Free energy of the spin-½ Heisenberg antiferromagnet on the square lattice with axial second neighbours at T = 5

The infinite square lattice with axial second neighbours has a site at each integer (x,y). Sites that differ by (1,0) or (0,1) share a bond of type 1, and those that differ by (2,0) share a bond of type 2. Each site has Pauli matrices σ = (X, Y, Z), and H is the sum of σᵢ·σⱼ over bonds of type 1 and (1/4) σᵢ·σⱼ over bonds of type 2. Bound f = −T ln tr e^(−H/T) per site.

Bounds are rounded outwards (lower ones down, upper ones up). Gaps and their scale Δ come from the printed numbers, and Δ is rounded up.

Cover the lattice with copies of a tile of N sites. The product of their Gibbs states gives Nf ≤ −T ln tr e^(−H_tile/T) + ⟨cut bonds⟩ (Gibbs–Bogoliubov). For a lower bound, put bonds related by H's symmetries in one class, and divide each coupling in the tile by the share of its class that the tiles keep. H is then the mean of that tiling's symmetric images, and as f is concave in H, Nf is at least the scaled tile's free energy.

The tile 1 = (0,0), 2 = (0,1), repeated by (1,0) and (0,2), has these levels.
total spin 0: −3
total spin 1: 1
The trace is e^(3/5) + 3e^(−1/5) ≈ 4.2783, and the cut bonds average zero, so f ≤ −3.6338. It lacks a class of bond, and so gives no lower bound.

The tile 1 = (−1,0), 2 = (0,0), 3 = (1,0), repeated by (3,0) and (0,1), has these levels.
total spin 1/2: −15/4, −3/4
total spin 3/2: 9/4
The trace is 2e^(3/4) + 2e^(0.15) + 4e^(−0.45) ≈ 9.108, so f ≤ −3.6819.

The tile 1 = (0,−1), 2 = (1,−1), 3 = (0,0), 4 = (1,0), repeated by (2,0) and (0,2), has these levels.
total spin 0: −8, 0
total spin 1: −4, 0 (×2)
total spin 2: 4
The trace is e^(8/5) + 3e^(4/5) + 7 + 5e^(−4/5) ≈ 20.876, so f ≤ −3.7982.

The tile 1 = (0,−1), 2 = (1,−1), 3 = (−1,0), 4 = (0,0), 5 = (1,0), repeated by (5,0) and (2,1), has these levels.
total spin 1/2: −8.616, −5.148, −2.974, −0.120, 1.108
total spin 3/2: the characteristic polynomial has the factor 256E⁴ − 3168E² + 1824E + 1021, and the levels are −3.741, −0.350, 0.981, 3.110
total spin 5/2: 21/4
With them unrounded, the trace is 2e^(1.72) + 2e^(1.03) + 4e^(0.75) + 2e^(0.59) + 4e^(0.07) + … ≈ 44.357, so f ≤ −3.7922. Scaling 1–2, 3–4, 4–5 by 5/3, 1–4, 2–5 by 5/2 and 3–5 by 5 makes the trace 2e^(3.56) + 2e^(2.39) + 4e^(1.43) + 2e^(1.15) + 4e^(0.40) + … ≈ 128.22, so f ≥ −4.8538.

The tile 1 = (−1,0), 2 = (0,0), 3 = (1,0), 4 = (−1,1), 5 = (0,1), 6 = (1,1), repeated by (3,0) and (0,2), has these levels.
total spin 0: (−11 − 6√5)/2, −11/2, −9/2, −3/2, (−11 + 6√5)/2
total spin 1: the characteristic polynomial has the factor 16E⁴ + 160E³ − 40E² − 1816E + 145, and the levels are −8.807, (−5 − 2√17)/2, −11/2, −4.284, −5/2, 0.080, 1/2, (−5 + 2√17)/2, 3.012
total spin 2: −5/2, 1/2, 3/2, 7/2, 9/2
total spin 3: 15/2
With them unrounded, the trace is e^(2.44) + 3e^(1.76) + 3e^(1.32) + 4e^(11/10) + e^(9/10) + … ≈ 100.89, so f ≤ −3.8450. Scaling 1–2, 2–3, 4–5, 5–6 by 3/2, 1–3, 4–6 by 3 and 1–4, 2–5, 3–6 by 2 makes the trace e^(4.32) + 3e^(2.93) + 3e^(2.55) + 4e^(19/10) + e^(1.80) + … ≈ 255.62, so f ≥ −4.6198.

These are the bounds from the tiles found to keep the most squared coupling, with times that leave out that search.
N | bonds kept | f ≥ | f ≤ | time
2 | 1 of 6 | – | −3.6338 | <0.01 s
3 | 3 of 9 | – | −3.6819 | <0.01 s
4 | 4 of 12 | – | −3.7982 | <0.01 s
5 | 6 of 15 | −4.8538 | −3.7922 | 0.01 s
6 | 9 of 18 | −4.6198 | −3.8450 | 0.01 s
8 | 14 of 24 | −4.5653 | −3.8690 | 0.05 s
9 | 15 of 27 | −4.4260 | −3.8961 | 0.06 s
11 | 20 of 33 | −4.4057 | −3.9035 | 0.6 s
12 | 23 of 36 | −4.3691 | −3.9200 | 2 s

Now order the sites by y, then x. Give each a shield, a few earlier sites, and let h be its bonds to earlier sites. By strong subadditivity, f is at least the mean over sites of ⟨h⟩ − T[S(site and shield) − S(shield)]. Each term alone is at least −T ln λmax(R), where R is e^(−h/T) traced over the site.
(0,0) has the earlier neighbours (−1,0), (−2,0), (0,−1), and R has eigenvalues 2.008 (×2), 2.294 (×2), 2.432 (×4). Its shield then grows by (1,−1), (2,−1), (3,−1).
So −5 ln(2.432) gives f ≥ −4.45. The Markov entropy decomposition instead minimizes that mean over density matrices that agree wherever their images under H's symmetries overlap, with shields grown to k sites. Its gap to the best tiling's f ≤ −3.9200 is given relative to Δ = 0.655, the most that the best lower bound lets f lie below −T ln 2.
k | unknown averages | f ≥ | gap/Δ | time
3 | 9 | −4.2772 | 55% | 0.1 s
4 | 26 | −4.1284 | 32% | 0.2 s
5 | 64 | −4.1212 | 31% | 0.4 s
6 | 298 | −4.1201 | 31% | 4 s

These are some uncertified averages in the density matrices that attain those bounds, with a dash where none of them holds the sites.
average | k = 3 | k = 4 | k = 6
⟨XX⟩ on (0,0), (1,0) | −0.249 | −0.198 | −0.203
⟨XX⟩ on (0,0), (0,1) | −0.276 | −0.238 | −0.235
⟨XX⟩ on (0,0), (2,0) | 0.006 | −0.036 | −0.010
⟨ZZ⟩ on (0,0), (1,−1) | 0.314 | 0.062 | 0.067
⟨ZZ⟩ on (−1,0), (1,−1) | −0.059 | 0.081 | −0.001
⟨ZZ⟩ on (−2,0), (1,−1) | – | −0.440 | −0.010

For comparison, the high-temperature series −T ln 2 − (99/32)T⁻¹ − (81/64)T⁻² + (4293/1024)T⁻³ is no bound. It is set beside the bounds on f here.
T | k = 5 ≥ | tiles ≤ | series
20 | −14.021 | −13.973 | −14.020
10 | −7.253 | −7.156 | −7.249
5 | −4.122 | −3.920 | −4.102
5/2 | −3.015 | −2.591 | −2.905
5/4 | −2.976 | −2.221 | −2.005